Quantum bond vibrations in a C₁₄H₁₂ skeleton with one four-membered ring and one six-membered ring

In a Su–Schrieffer–Heeger model without Coulomb terms, 14 π electrons in all, each of spin ½, move on 14 carbon atoms, bonded along 1–2–3–4–5–6–7–8–5, 6–9–10–11–12–13–14–9. The one-electron matrix h has −t on each of the 15 bonds, and each t is the coordinate of its own untruncated oscillator, with the potential (t − 1)²/κ and the quantum ω. In units of an unstrained bond's hopping, κ = 0.6 and ω = 0.1. Enclose the ground energy E, counted from the free oscillators' zero-point energy.

Bounds are rounded outwards (lower ones down, upper ones up), and both terms of a bond's energy are rounded so as to lower it. The tables' gaps come from the printed numbers.

At t = 1, det(x + h) = x²(x − 1)(x + 1)(x¹⁰ − 14x⁸ + 70x⁶ − 153x⁴ + 142x² − 44). The occupied Hückel levels are −2.393, −1.956, −1.604, −1.119, −1.000, −0.790, 0, which before rounding give −17.723. A Lewis structure that doubles 1–2, 3–4, 5–8, 6–7, 9–14, 10–11, 12–13, at t = 1.6, gives E ≤ −7·2.6 = −18.2.

At any geometry the electrons' energy is at least −tr|X|, with X = h − μ, and tr|X| ≤ tr(A + XA⁻¹X)/2 for every matrix A > 0. That is quadratic in the t's, so H lies above a set of softened harmonic oscillators. For μ = 0 and a diagonal A, each atom adds −A/2. A bond gains −ct², with c the mean of 1/A on its two atoms, and its ground energy is −c/(1 − κc) + (ω/2)(√(1 − κc) − 1).
A = 2.1, as in McClelland's bound, gives E ≥ −14·1.05 − 15(0.6667 + 0.0078) = −24.8175. Better, take A = 1.5 on the one atom with one bond, 2 on the ten atoms with two bonds and 2.4 on the three atoms with three bonds:
one bond of type 1–2: c = 7/12, 1 − κc = 13/20, energy −0.8975 − 0.0097
seven bonds of type 2–2: c = 1/2, 1 − κc = 7/10, energy −0.7143 − 0.0082
five bonds of type 2–3: c = 11/24, 1 − κc = 29/40, energy −0.6322 − 0.0075
two bonds of type 3–3: c = 5/12, 1 − κc = 3/4, energy −0.5556 − 0.0067
So E ≥ −(1·1.5 + 10·2 + 3·2.4)/2 − 1·0.9072 − 7·0.7225 − 5·0.6397 − 2·0.5623 = −24.6378.

From above, relaxing the bonds to t = 1 + κp, with p the bond order, moves the levels to −3.14, −2.67, −2.22, −1.51, −1.41, −1.24, −0.30, at an elastic cost of 3.668. From the unrounded levels, that determinant gives E ≤ −21.307, and mixing in states with one phonon and one electron–hole pair gives E ≤ −21.350 (30 ms). The unrounded levels' HOMO–LUMO gap goes from 0 to 0.606. The tables give upper minus lower bound relative to the upper bound's gain over Hückel, here 3.627. The choice A = |X|, with μ at the Fermi level, makes the inequality exact at one geometry. At the relaxed one its diagonal is 1.37, 1.92, 1.70, 1.81, 1.87, 1.78, 1.64, 1.61, 2.16, 1.78, 1.88, 1.81, 1.88, 1.78. The first two rows are worked above, and the last bound is a separate certificate with a full matrix A.
A | E ≥ | gap
a number | −24.8175 | 96%
by number of bonds | −24.6378 | 91%
|X| with every t ≈ 1.35 | no bound: A is singular | undefined
|X| at the relaxed geometry | no bound: the oscillators are unstable | undefined
optimized (80 ms) | −21.656 | 8.4%

The optimized A leaves frequencies of 0.06, 0.55, 0.59, 0.60, 0.63, 0.64, 0.71, 0.74, 0.79, 0.81, 0.82, 0.83, 0.84, 0.85, 0.87 times ω. Against the determinant it loses 0.349, 33% of that in the potential's minimum and 67% in zero-point energy, while the phonon admixture gains 0.043. Uncertified:
bonds | relaxed t | mean t in the lower bound
1–2 | 1.54 | 1.52
2–3 | 1.26 | 1.28
3–4 | 1.47 | 1.44
4–5 | 1.31 | 1.34
5–6 | 1.47 | 1.23
5–8 | 1.03 | 1.25
6–7 | 1.05 | 1.27
6–9 | 1.26 | 1.27
7–8 | 1.58 | 1.38
9–10, 9–14 | 1.36 | 1.35
10–11, 13–14 | 1.41 | 1.41
11–12, 12–13 | 1.39 | 1.39

one change | range of relaxed t | E ≥, relaxed A | E ≥, optimized A | E ≤ | gap
ω = 0.03 | as above | unstable | −21.492 | −21.321 | 4.8%
ω = 0.3 | as above | unstable | −22.103 | −21.424 | 18%
ω = 0.5 | as above | unstable | −22.507 | −21.487 | 27%
ω = 1 | as above | unstable | −23.398 | −21.612 | 46%
κ = 0.1 | 1.01 to 1.09 | unstable | −18.451 | −18.317 | 23%
κ = 0.2 | 1.02 to 1.19 | unstable | −19.097 | −18.916 | 15%
κ = 0.3 | 1.03 to 1.29 | unstable | −19.736 | −19.519 | 12%
κ = 1.2 | 1.03 to 2.19 | unstable | −25.529 | −25.100 | 5.8%
κ = 1.5 | 1.03 to 2.49 | unstable | −27.477 | −27.008 | 5.1%